Choosing N-representability conditions beyond P, Q and G: one B=C bond and one lone pair of the anion [CH2-]B1OC1=O

The anion C₂H₂BO₂⁻ (SMILES [CH2-]B1OC1=O, with its heavy atoms numbered from the left). Bond lengths in Å: C1–B 1.42. We keep 6 electrons in 7 localized RHF/6-31G* orbitals, and freeze the other 30. Filled in the mean field: 1 = σ(C1–B), 2 = p(O3), 3 = π(C1–B). Empty: 4 = π*(C1–B), 5 = σ*(C1–B), 6 = outer hybrid(C1), 7 = outer σ(C1–B). Outer orbitals lie beyond the valence shells.

H = Σ h_pq E_pq + ½ Σ (pq|rs)(E_pq E_rs − δ_qr E_ps), where E_pq = a_p†a_q + b_p†b_q, and a and b annihilate up and down electrons. Our bounds are for this finite model, defined by these rounded integrals, with h_pq = h_qp, (pq|rs) = (qp|rs) = (rs|pq) and all others zero. Repulsion integrals under 12 were replaced by their mean field. All energies are in millihartree.
h11 = −2591, h22 = −1923, h33 = −1884, h44 = −1646, h55 = −1414, h66 = −986, h77 = −1058, h15 = −75, h17 = 280, h23 = −58, h24 = 32, h26 = −28, h34 = −1, h36 = 359, h46 = 25, h57 = 19
(11|11) = 691, (11|22) = 242, (11|33) = 479, (11|44) = 459, (11|55) = 625, (11|66) = 480, (11|77) = 502, (22|22) = 663, (22|33) = 219, (22|44) = 294, (22|55) = 253, (22|66) = 198, (22|77) = 217, (33|33) = 437, (33|44) = 404, (33|55) = 461, (33|66) = 426, (33|77) = 404, (44|44) = 443, (44|55) = 465, (44|66) = 377, (44|77) = 375, (55|55) = 613, (55|66) = 464, (55|77) = 464, (66|66) = 451, (66|77) = 397, (77|77) = 421
(13|13) = 65, (14|14) = 24, (15|15) = 125, (16|16) = 43, (17|17) = 82, (24|24) = 27, (34|34) = 103, (35|35) = 25, (36|36) = 73, (37|37) = 42, (45|45) = 39, (46|46) = 45, (56|56) = 34, (57|57) = 27, (67|67) = 23
(11|15) = 45, (11|17) = −143, (11|24) = −35, (11|34) = 26, (11|36) = −137, (11|46) = −51, (22|15) = −31, (22|17) = −16, (22|24) = 83, (22|26) = 28, (22|34) = −52, (22|36) = −25, (22|46) = 20, (33|15) = 46, (33|17) = −37, (33|24) = −31, (33|34) = 54, (33|36) = −78, (33|46) = −44, (44|17) = −49, (44|24) = −27, (44|36) = −82, (44|46) = −17, (44|57) = 14, (55|15) = 43, (55|17) = −118, (55|24) = −35, (55|34) = 25, (55|36) = −131, (55|46) = −50, (66|15) = 84, (66|17) = −49, (66|23) = −15, (66|24) = −28, (66|34) = 84, (66|36) = −87, (66|46) = −63, (77|15) = 27, (77|17) = −69, (77|24) = −27, (77|34) = 32, (77|36) = −66, (77|46) = −29, (77|57) = 12
(13|16) = −43, (13|37) = 33, (13|45) = 45, (13|56) = −28, (13|67) = 25, (14|35) = 23, (14|56) = −18, (15|23) = −13, (15|34) = 85, (15|36) = −36, (15|46) = −57, (15|57) = −30, (16|35) = −14, (16|45) = −30, (16|56) = 27, (17|36) = 42, (23|34) = −18, (34|36) = −21, (34|46) = −47, (35|56) = −22, (36|46) = 38, (37|45) = 19, (37|56) = −16, (37|67) = 19, (45|56) = −16, (45|67) = 16

How cheaply can we bound the energy E of the lowest singlet to within 0.15? The variational 2-RDM (two-electron reduced density matrix) lower bound, or bootstrap, is a semidefinite program. Its unknowns are the one- and two-body moments (expectation values), and it minimizes ⟨H⟩ under conditions that the true state meets. The moments that it finds, the minimizer, need not be those of any state. They can be taken real, and averaged over spin rotations and the changes of orbitals' signs that leave H unchanged. We start with the sum rules ⟨N⟩ = 6, ⟨E_pq N⟩ = 6⟨E_pq⟩ and ⟨S²⟩ = 0, and with ⟨O†O⟩ ≥ 0 for every O that removes two electrons (the P condition), adds two (Q) or moves one (G). At each step we try further conditions, going on to larger ones, up to a limit, if none gains much. We shortlist them by their results, and from that list keep the cheapest that meets the target, or else the cheapest that gains at least two thirds as much as the best.

For orbital 1, say, α1 = a1†a1, β1 = b1†b1, α1′ = 1 − α1, n1 = E11, m1 = 2 − n1, S1 is its spin, and z1, s1 and d1 project on zero, single and double occupation. A configuration lists the number of electrons in each orbital. The upper bound comes from a trial state, here the lowest singlet eigenvector, at −7419.695. Its main configurations, with their weights rounded down, are 2220000 96.7%, 2202000 1.6%, 1211100 0.65%, 0220200 0.23%, 1210011 0.13%, 2200020 0.11%. Numbers are computed in floating point unless they are called proved. Proved bounds are rounded outwards. Unproved energies and gains can be off by 1 in their last digit, as we round them so that they add up. Working uses the printed numbers, an expectation value given without working uses the unrounded moments, and a 0 may be a small number rounded.

Step 1. P, Q and G give −7422.823, which leaves a gap of 3.128. We show a few of the moments, rounded, in units of 10⁻⁴. We mostly pick ones that differ a lot from the trial state's, or that a test below depends on.
moment | meaning | trial state | minimizer
d7 | outer σ(C1–B) doubly occupied | 15 | 22
m1m2 | holes in σ(C1–B) times holes in p(O3) | 0 | 42
m2n7 | holes in p(O3) times electrons in outer σ(C1–B) | 0 | 38
n4n7 | electrons in π*(C1–B) times electrons in outer σ(C1–B) | 1 | 39
S1·S7 | spin correlation of σ(C1–B) and outer σ(C1–B) | −10 | −11
E71² | a pair from σ(C1–B) to outer σ(C1–B) | −625 | −786
E41E53 | electrons from σ(C1–B) to π*(C1–B) and from π(C1–B) to σ*(C1–B) | 109 | −2
Against the trial state, the minimizer changes the terms of H that move no electrons by +4.19. Among the others, it saves most on moving two electrons from σ(C1–B) and π(C1–B) to π*(C1–B) and σ*(C1–B) (−1.34), then a pair from σ(C1–B) to outer σ(C1–B) (−1.32), then a pair from σ(C1–B) to σ*(C1–B) (−1.02).
With K = n4 + n5 + n6 + n7 electrons excited, ⟨K(K − 1)⟩/⟨K⟩ would be 1 for double excitations alone. It is 1.01 in the trial state and 1.36 in the minimizer, whose excitations come in larger bunches.

Erdahl's T1 condition is ⟨O†O + OO†⟩ ≥ 0 for any sum O of products of three annihilators. The three-body terms cancel. T2 is like T1, but for products of a creator followed by two annihilators. The negative eigenvalues of the whole T1 matrix, over spin orbitals, add up to −317 in those units, with most weight on products of the orbitals 134 (8%), 115 (7%), 334 (7%) and 267 (7%). Those of T2 add up to −2589, led by 4†34 (2%), 1†27 (2%), 3†27 (2%) and 4†17 (2%).

To find the numbered tests, we scan thousands of simple inequalities at the minimizer, and pick a few that it breaks, favouring short ones with a large estimated gain. For contrast, we sometimes add one that it meets.

(1) The spin of outer σ(C1–B) can't pair fully with σ(C1–B) and outer hybrid(C1) at once. They have spin j ≤ 1, and its product with a spin ½ is at least −(j + 1)/2. So S7·(S1 + S6) ≥ −s7.
⟨s7 + S1·S7 + S6·S7⟩ = 6 + (−11) + (−1) = −6, which is impossible. The trial state gives 2.7. Mixing in 6/8.7 ≈ 69% of the trial state would repair it, so alone it can close at most that much of the gap.

(2) The spin of σ(C1–B) can couple to outer σ(C1–B) only while that holds one electron, and S1·S7 is −¾ in a singlet and ¼ in a triplet. So S1·S7 ≥ −¾ s7.
⟨¾ s7 + S1·S7⟩ = ¾(6) + (−11) = −6.5, which is impossible. The trial state gives 0.2.

T2′ extends T2 by letting each of its two squares add its own single annihilators, on any of the same orbitals, to O. Braces limit O to some orbitals. Three sets in braces give the orbitals for each of O's three factors. We can ask that a few orbitals have a positive reduced density matrix, with only the electron numbers and spins that the other orbitals can complete. Its higher moments are new unknowns, shared with any other condition on those orbitals.
A condition's cost is its number of Lagrange multipliers: one for an equation or inequality, and r(r + 1)/2 for each spin block with r rows, which makes 3724 for P, Q and G. Its least eigenvalue is that of its matrix at the current minimizer, in the moments' units, with a row for each distinct product of operators. Its gain is the rise in the bound when we add it and solve again. A density matrix has a row for each allowed state. Higher moments are chosen to make the least eigenvalue as large as possible, even where kept conditions share them.
To search for good orbitals for a type of condition, we estimate the gains of many choices, solve with up to three of the most promising, and list the best. Other candidates may just take the orbitals of a numbered test. In all we solve with 16 conditions, and list 9.
condition | cost | least eigenvalue | gain
(2) alone | 1 | – | 0.163
(1) alone | 1 | – | 0.086
density matrix of {1,7} | 15 | −1.2 | 0.174
density matrix of {1,6,7} | 105 | −0.31 | 0.221
T2′ on {4,7}†{1,7}{4,7} | 231 | −9.5 | 0.226
T1 on {2}{3,4,7}{3,4,5,6} | 255 | −3.4 | 0.060
T2 on {1,4,7} | 423 | −9.5 | 0.233
T1 on {1,4,5,6,7} | 875 | −11 | 0.264
density matrix of {1,4,5,7} | 902 | −0.32 | 0.917
We keep the density matrix of {1,4,5,7}, and the gap falls to 2.211.

Step 2. The unit is now 10⁻⁵.
moment | meaning | trial state | minimizer
d6 | outer hybrid(C1) doubly occupied | 136 | 234
m2 | holes in p(O3) | 78 | 181
m1m2 | holes in σ(C1–B) times holes in p(O3) | 3 | 276
S3·S6 | spin correlation of π(C1–B) and outer hybrid(C1) | −154 | −140
E63² | a pair from π(C1–B) to outer hybrid(C1) | −6595 | −8025
⟨K(K − 1)⟩/⟨K⟩ is 1.25, against 1.01 in the trial state.

The negative eigenvalues of T1 add up to −2132, led by 134 (8%), 135 (7%), 115 (7%) and 136 (7%). Those of T2 add up to −17375, led by 4†34 (3%), 5†34 (2%), 4†35 (2%) and 3†14 (2%).

(3) X = α3′ + β6 − α6 takes integer values, so X(X − 1) ≥ 0.
⟨½X(X − 1)⟩ = ⟨α6 − α3′α6 + α3′β6 − α6β6⟩ = 305 − 294 + 201 − 234 = −22, which is impossible. The trial state gives 18.7. So alone it can close at most 22/40.7 ≈ 54% of the gap.

(4) This tests the amplitude for moving a pair from π*(C1–B) to outer hybrid(C1) with the T2 operators u = b6†a3a6, v = b6†a3a4 and w = b4†a3a6, writing (u,v) for ⟨u†v + vu†⟩.
(u,u) = ⟨α3α6β6′ + α3′α6′β6⟩ = ⟨α6 − α3′α6 + α3′β6 − α6β6⟩ = 305 − 294 + 201 − 234 = −22, which is already impossible
(v,v) = ⟨α3α4β6′ + α3′α4′β6⟩ = ⟨α4 − α3′α4 + α3′β6 − α4β6⟩ = 2205 − 2126 + 201 − 38 = 242
(w,w) = ⟨α3β4′α6 + α3′β4α6′⟩ = ⟨α6 + α3′β4 − α3′α6 − β4α6⟩ = 305 + 1874 − 294 − 38 = 1847
(u,v) = ⟨a6†a4 − a6†a4α3′ − a6†a4β6⟩ = −163 − (−144) − (−18) = −1
(u,w) = ⟨b6†b4α3′ − b6†b4α6⟩ = −119 − (−18) = −101
(v,w) = ⟨−a6†b6†b4a4⟩ = −548
For O = 7u + 2v + w, (O,O) = 49(−22) + 4(242) + 1847 + 28(−1) + 14(−101) + 4(−548) = −1897, which is impossible. The trial state gives 702.

We solve with 18 conditions, and list 10.
condition | cost | least eigenvalue | gain
(3) alone | 1 | – | 0.028
(4) with any coefficients | 6 | −36 | 0.065
density matrix of {3,6} | 15 | −5.7 | 0.028
T2 on {3,6} | 39 | −23 | 0.028
T2 on {3,4,6} | 423 | −49 | 0.143
T2′ on {2,3,4,6}†{3,4}{4,6} | 744 | −51 | 0.163
T1 on {2,6}{1,4,6}{1,3,4,5} | 771 | −42 | 0.120
T1 on {1,3,4,5,6} | 875 | −82 | 0.205
T1 on {1,4,5,6,7} | 875 | −40 | 0.085
density matrix of {1,3,4,5} | 902 | −4.9 | 0.493
We keep the density matrix of {1,3,4,5}, and the gap falls to 1.718.

Step 3.
moment | meaning | trial state | minimizer
d6 | outer hybrid(C1) doubly occupied | 136 | 230
m1m2 | holes in σ(C1–B) times holes in p(O3) | 3 | 248
n4n6 | electrons in π*(C1–B) times electrons in outer hybrid(C1) | 20 | 201
S1·S6 | spin correlation of σ(C1–B) and outer hybrid(C1) | 24 | 34
E63² | a pair from π(C1–B) to outer hybrid(C1) | −6595 | −8087
⟨K(K − 1)⟩/⟨K⟩ is 1.18, against 1.01 in the trial state.

The negative eigenvalues of T1 add up to −1511, led by 136 (15%), 245 (9%), 247 (6%) and 135 (6%). Those of T2 add up to −11932, led by 4†16 (3%), 5†36 (3%), 6†36 (3%) and 4†36 (2%).

(5) W = S3·S6 − S1·S6 vanishes unless outer hybrid(C1) has an unpaired electron. If only orbital 3 has one too, W ≥ −¾, and if only 1 has, W ≥ −¼. If both have, W is 0 in the quartet and ±½√3 in the doublets. So, rounding down, W ≥ −⅞ s6.
⟨⅞ s6 + S3·S6 − S1·S6⟩ = ⅞(145) + (−130) − 34 ≈ −37, which is impossible. The trial state gives 34.

We solve with 14 conditions, and list 7.
condition | cost | least eigenvalue | gain
density matrix of {1,3,6} | 105 | −2.4 | 0.237
(5) for every choice of orbitals | 210 | – | 0.016
T1 on {1,5,7}{3,4,6}{3,4,6} | 423 | −75 | 0.264
T2 on {3,4,6} | 423 | −44 | 0.101
T2′ on {1,3,4,5,6,7}†{1,3}{1,3} | 687 | −45 | 0.223
T1 on {1,3,4,5,6} | 875 | −72 | 0.243
density matrix of {1,3,5,6} | 902 | −1.2 | 0.419
We keep the density matrix of {1,3,5,6}, and the gap falls to 1.299.

Step 4.
moment | meaning | trial state | minimizer
d6 | outer hybrid(C1) doubly occupied | 136 | 176
m2 | holes in p(O3) | 78 | 186
m1m2 | holes in σ(C1–B) times holes in p(O3) | 3 | 282
m2n4 | holes in p(O3) times electrons in π*(C1–B) | 153 | 334
E71² | a pair from σ(C1–B) to outer σ(C1–B) | −6246 | −6924
Against the trial state, the minimizer changes the terms of H that move no electrons by +2.75. Among the others, it saves most on moving a pair from σ(C1–B) to outer σ(C1–B) (−0.56), then a pair from σ(C1–B) to σ*(C1–B) (−0.51), then a pair from π(C1–B) to π*(C1–B) (−0.51).

The negative eigenvalues of T1 add up to −1468, led by 245 (10%), 137 (9%), 136 (8%) and 134 (6%). Those of T2 add up to −9714, led by 1†25 (3%), 1†24 (3%), 1†26 (3%) and 4†36 (2%).

(6) This tests the amplitude for moving two electrons from π(C1–B) and σ*(C1–B) to σ(C1–B) and outer hybrid(C1) with the T2 operators u = b6†a3a6, v = b2†a2a3, w = b5†a1a6 and x = b4†a4a6.
(u,u) = ⟨α3α6β6′ + α3′α6′β6⟩ = ⟨α6 − α3′α6 + α3′β6 − α6β6⟩ = 294 − 258 + 169 − 176 = 29
(v,v) = ⟨α2β2′α3 + α2′β2α3′⟩ = ⟨β2′ − α2′β2′ + α2′α3′ − β2′α3′⟩ = 93 − 54 + 15 − 45 = 9
(w,w) = ⟨α1β5′α6 + α1′β5α6′⟩ = ⟨α6 + α1′β5 − α1′α6 − β5α6⟩ = 294 + 327 − 101 − 49 = 471
(x,x) = ⟨α4β4′α6 + α4′β4α6′⟩ = ⟨β4 − α4β4 + α4α6 − β4α6⟩ = 2223 − 1839 + 51 − 44 = 391
(u,v) = ⟨a2†b6†b2a6⟩ = 21
(u,w) = ⟨−a1†b6†b5a3⟩ = −93
(u,x) = ⟨−a4†b6†b4a3⟩ = −38
(v,w) = 0
(v,x) = 0
(w,x) = ⟨−a4†b5†b4a1⟩ = −42
For O = 9u − 8v + 2w + x, (O,O) = 81(29) + 64(9) + 4(471) + 391 − 144(21) + 36(−93) + 18(−38) − 32(0) − 16(0) + 4(−42) = −2024, which is impossible. The trial state gives 744. So alone it can close at most 2024/2768 ≈ 73% of the gap.

(7) This tests the amplitude for moving an electron from π*(C1–B) to outer hybrid(C1) with the T1 operators u = a2b4a6, v = a2a4b6, w = a2b3a4 and x = a2a4b4.
(u,u) = ⟨α2β4α6 + α2′β4′α6′⟩ = ⟨α2′ − α2′β4 − α2′α6 + β4α6⟩ = 4
(v,v) = ⟨α2α4β6 + α2′α4′β6′⟩ = ⟨α2′ − α2′α4 − α2′β6 + α4β6⟩ = 21
(w,w) = ⟨α2β3α4 + α2′β3′α4′⟩ = ⟨α4 + α2′β3′ − α2′α4 − β3′α4⟩ = 350
(x,x) = ⟨α2α4β4 + α2′α4′β4′⟩ = ⟨α2′ − α2′α4 − α2′β4 + α4β4⟩ = 1765
(u,v) = ⟨−a4†b6†b4a6⟩ = 7
(u,w) = ⟨a6†b4†b3a4⟩ = 38
(u,x) = ⟨a6†a4α2′ − a6†a4β4⟩ = 94
(v,w) = ⟨b6†b3α2′ − b6†b3α4⟩ = −27
(v,x) = ⟨−b6†b4α2′ + b6†b4α4⟩ = −93
(w,x) = ⟨b4†b3α2′ − b4†b3α4⟩ = −314
For O = 8u − 4v − 2w − x, (O,O) = 64(4) + 16(21) + 4(350) + 1765 − 64(7) − 32(38) − 16(94) + 16(−27) + 8(−93) + 4(−314) = −1843, which is impossible. The trial state gives 554. So alone it can close at most 1843/2397 ≈ 77% of the gap.

Doublet or quartet limits O to that spin.
We solve with 30 conditions, and list 12. From a long list like this one we also drop some at random, but never the best of all.
condition | cost | least eigenvalue | gain
(6) alone | 1 | – | 0.021
(7) alone | 1 | – | 0.015
(6) with any coefficients | 10 | −13 | 0.022
T1 on {2,3,4,6} | 220 | −36 | 0.054
T2 on {1,2,4} | 423 | −14 | 0.005
T2′ on {1,5,7}†{2}{2,3,4,6} | 675 | −26 | 0.025
T1 on {1,2,3,4,6} | 875 | −45 | 0.083
density matrix of {2,3,4,6} | 902 | −1.2 | 0.237
T1 on {1,3,4,5,6,7} | 2695 | −62 | 0.406
T2′ on {2,3,4,6} | 2928 | −39 | 0.067
quartet T2 on {1,2,3,4,5,6}†{1,4,5,6,7}{3,4,5,6,7} | 4095 | −50 | 0.450
T1 on {1,3,5}{1,2,4,5,6,7}{2,3,4,5,6,7} | 4774 | −63 | 0.390
We keep T1 on {1,3,4,5,6,7}, and the gap falls to 0.893.

Step 5.
moment | meaning | trial state | minimizer
m2 | holes in p(O3) | 78 | 153
z1 | σ(C1–B) empty | 386 | 425
m1m2 | holes in σ(C1–B) times holes in p(O3) | 3 | 131
S1·S2 | spin correlation of σ(C1–B) and p(O3) | −1 | 22
E43² | a pair from π(C1–B) to π*(C1–B) | −25476 | −25922

The negative eigenvalues of T1 add up to −411, led by 334 (12%), 246 (11%), 236 (9%) and 234 (8%). Those of T2 add up to −4561, led by 1†13 (3%), 4†36 (3%), 4†34 (3%) and 3†14 (2%).

(8) This tests the amplitude for moving two electrons from σ(C1–B) and outer hybrid(C1) to π(C1–B) and outer σ(C1–B) with the T2 operators u = b1†a1a3, v = b2†a2a3, w = b5†a3a5 and x = b7†a1a6.
(u,u) = ⟨α1β1′α3 + α1′β1α3′⟩ = ⟨β1′ − α1′β1′ + α1′α3′ − β1′α3′⟩ = 837 − 425 + 164 − 382 = 194
(v,v) = ⟨α2β2′α3 + α2′β2α3′⟩ = ⟨β2′ − α2′β2′ + α2′α3′ − β2′α3′⟩ = 76 − 51 + 8 − 33 = 0
(w,w) = ⟨α3α5β5′ + α3′α5′β5⟩ = ⟨α5 − α3′α5 + α3′β5 − α5β5⟩ = 653 − 174 + 289 − 280 = 488
(x,x) = ⟨α1α6β7′ + α1′α6′β7⟩ = ⟨α6 − α1′α6 + α1′β7 − α6β7⟩ = 279 − 80 + 126 − 40 = 285
(u,v) = ⟨−a1†b2†b1a2⟩ = 15
(u,w) = ⟨a1†b5†b1a5⟩ = 274
(u,x) = ⟨−a3†b7†b1a6⟩ = −121
(v,w) = ⟨a2†b5†b2a5⟩ = −7
(v,x) = 0
(w,x) = 0
For O = 5u − 4v − 3w + 2x, (O,O) = 25(194) + 16(0) + 9(488) + 4(285) − 40(15) − 30(274) + 20(−121) + 24(−7) − 16(0) − 12(0) = −1026, which is impossible. The trial state gives 513.

(9) Let T = S2 + S3 + S6, the spin of p(O3), π(C1–B) and outer hybrid(C1), and X = s3 − s2 − s6. If just 3 is singly occupied, X = 1 and a spin is left over, so T² ≥ ¾. Otherwise X ≤ 0. So T² ≥ ¾X.
⟨T² − ¾X⟩ = ⟨(3/2) s2 + (3/2) s6 + 2 S2·S3 + 2 S2·S6 + 2 S3·S6⟩ = (3/2)(51) + (3/2)(240) + 2(−38) + 2(−23) + 2(−142) = 30.5, so it holds. The trial state gives 58.

We solve with 13 conditions, and list 9.
condition | cost | least eigenvalue | gain
(9) alone | 1 | – | 0.000
(8) with any coefficients | 10 | −20 | 0.022
density matrix of {1,3,6,7} | 902 | −0.54 | 0.204
T2′ on {1,5,7}†{3,6}{1,5,7} | 1252 | −17 | 0.076
T2 on {1,2,5,7}†{3,6}{1,2,5} | 1476 | −25 | 0.072
quartet T2 on {1,2,3,4,5,6}†{1,4,5,6,7}{3,4,5,6,7} | 4095 | −23 | 0.205
T1 on {1,2,3}{1,3,4,5,6,7}{2,3,4,5,6,7} | 4774 | −24 | 0.063
all of T1 | 6958 | −34 | 0.135
T2′ on {1,4,5,6,7}†{1,3}{1,3,4,5,6,7} | 7363 | −40 | 0.335
We keep T2′ on {1,4,5,6,7}†{1,3}{1,3,4,5,6,7}, and the gap falls to 0.558.

Step 6. The unit is now 10⁻⁴.
moment | meaning | trial state | minimizer
m3 | holes in π(C1–B) | 474 | 490
m1m2 | holes in σ(C1–B) times holes in p(O3) | 0 | 14
n4n6 | electrons in π*(C1–B) times electrons in outer hybrid(C1) | 2 | 15
E42² | a pair from p(O3) to π*(C1–B) | −323 | −392
E43² | a pair from π(C1–B) to π*(C1–B) | −2548 | −2594

The negative eigenvalues of T1 add up to −20, led by 334 (15%), 244 (10%), 246 (10%) and 236 (7%). Those of T2 add up to −290, led by 4†36 (5%), 3†26 (4%), 4†34 (4%) and 1†26 (3%).

A triangle inequality says that the probabilities of an occupation pattern on three spin orbitals and of its opposite have a nonnegative sum.
We solve with 11 conditions, and list 8.
condition | cost | least eigenvalue | gain
density matrices of {1,2,3}, {1,2,7}, {2,3,6} and {3,4,6} | 420 | −0.11 | 0.049
all triangle inequalities | 728 | 0.38 | 0.000
density matrix of {2,3,4,6} | 902 | −0.06 | 0.114
T2 on {2,3,4,6} | 2380 | −2.1 | 0.021
all of T1 | 6958 | −2.2 | 0.077
quartet T2 on {1,3,4,5,6,7}†{1,3,4,5,6,7}{2,3,4,5,6,7} | 8001 | −2.6 | 0.145
T2′ on {1,2,3,4,6,7}†{2,3,4,6}{2,3,4,6,7} | 14076 | −2.9 | 0.042
T2′ on {1,2,3,4,5,6,7}†{1,2,3,4}{1,2,3,4,6,7} | 33292 | −6.3 | 0.295
We keep T2′ on {1,2,3,4,5,6,7}†{1,2,3,4}{1,2,3,4,6,7}, and the gap falls to 0.263.

Step 7.
moment | meaning | trial state | minimizer
m3 | holes in π(C1–B) | 474 | 484
n4 | electrons in π*(C1–B) | 425 | 431
m1m3 | holes in σ(C1–B) times holes in π(C1–B) | 94 | 102
E43² | a pair from π(C1–B) to π*(C1–B) | −2548 | −2559
E51E43 | electrons from σ(C1–B) to σ*(C1–B) and from π(C1–B) to π*(C1–B) | −1443 | −1454
Against the trial state, the minimizer changes the terms of H that move no electrons by +0.714. Among the others, it saves most on moving two electrons from σ(C1–B) and π(C1–B) to π*(C1–B) and σ*(C1–B) (−0.188), then a pair from π(C1–B) to π*(C1–B) (−0.116), then a pair from σ(C1–B) to σ*(C1–B) (−0.113).

The whole T1 matrix has hardly any negative part. The negative eigenvalues of T2 add up to −36, led by 5†17 (7%), 5†15 (4%), 1†13 (3%) and 3†14 (3%).

We solve with 6 conditions, and list 5.
condition | cost | least eigenvalue | gain
all triangle inequalities | 728 | 0.15 | 0.000
density matrix of {1,2,3,4} | 902 | −0.01 | 0.020
all of T1 | 6958 | −0.29 | 0.011
quartet T2 on {1,3,4,5,6,7}†{1,3,4,5,6,7}{2,3,4,5,6,7} | 8001 | −0.41 | 0.010
quartet T2 | 10878 | −0.45 | 0.012
The last addition has cut the gain of quartet T2 on {1,3,4,5,6,7}†{1,3,4,5,6,7}{2,3,4,5,6,7} from 0.145 to 0.010. We keep the density matrix of {1,2,3,4}, and the gap falls to 0.243.

In one more step we solve with 4 conditions, but the one that we would keep narrows the gap by only 10%. We stop without it.

These seven additions cost 46958, and fall short of the target. Leaving out each addition in turn would lose 0.006, 0.033, 0.019, 0.047, 0.033, 0.196 and 0.020. For comparison, P, Q and G would leave 1.846 with all of T1 at a cost of 6958, or 0.049 with all of T2′ at a cost of 74781.

For the conditions that we kept, the Lagrange multipliers write H as a constant plus terms with nonnegative expectation values (a sum-of-squares certificate, too long to print). Rounding them and the trial state, checking in exact arithmetic and rounding the result outwards proves −7419.939 ≤ E ≤ −7419.695.
Evaluating the certificate in the trial state shows where the remaining gap is, rounded so as to add up: 0.007 in P, 0.005 in Q, 0.086 in G, 0.009 in the density matrix of {1,4,5,7}, 0.007 in the density matrix of {1,3,4,5}, 0.008 in the density matrix of {1,3,5,6}, 0.034 in T1 on {1,3,4,5,6,7}, 0.020 in T2′ on {1,4,5,6,7}†{1,3}{1,3,4,5,6,7}, 0.064 in T2′ on {1,2,3,4,5,6,7}†{1,2,3,4}{1,2,3,4,6,7} and 0.003 in the density matrix of {1,2,3,4}.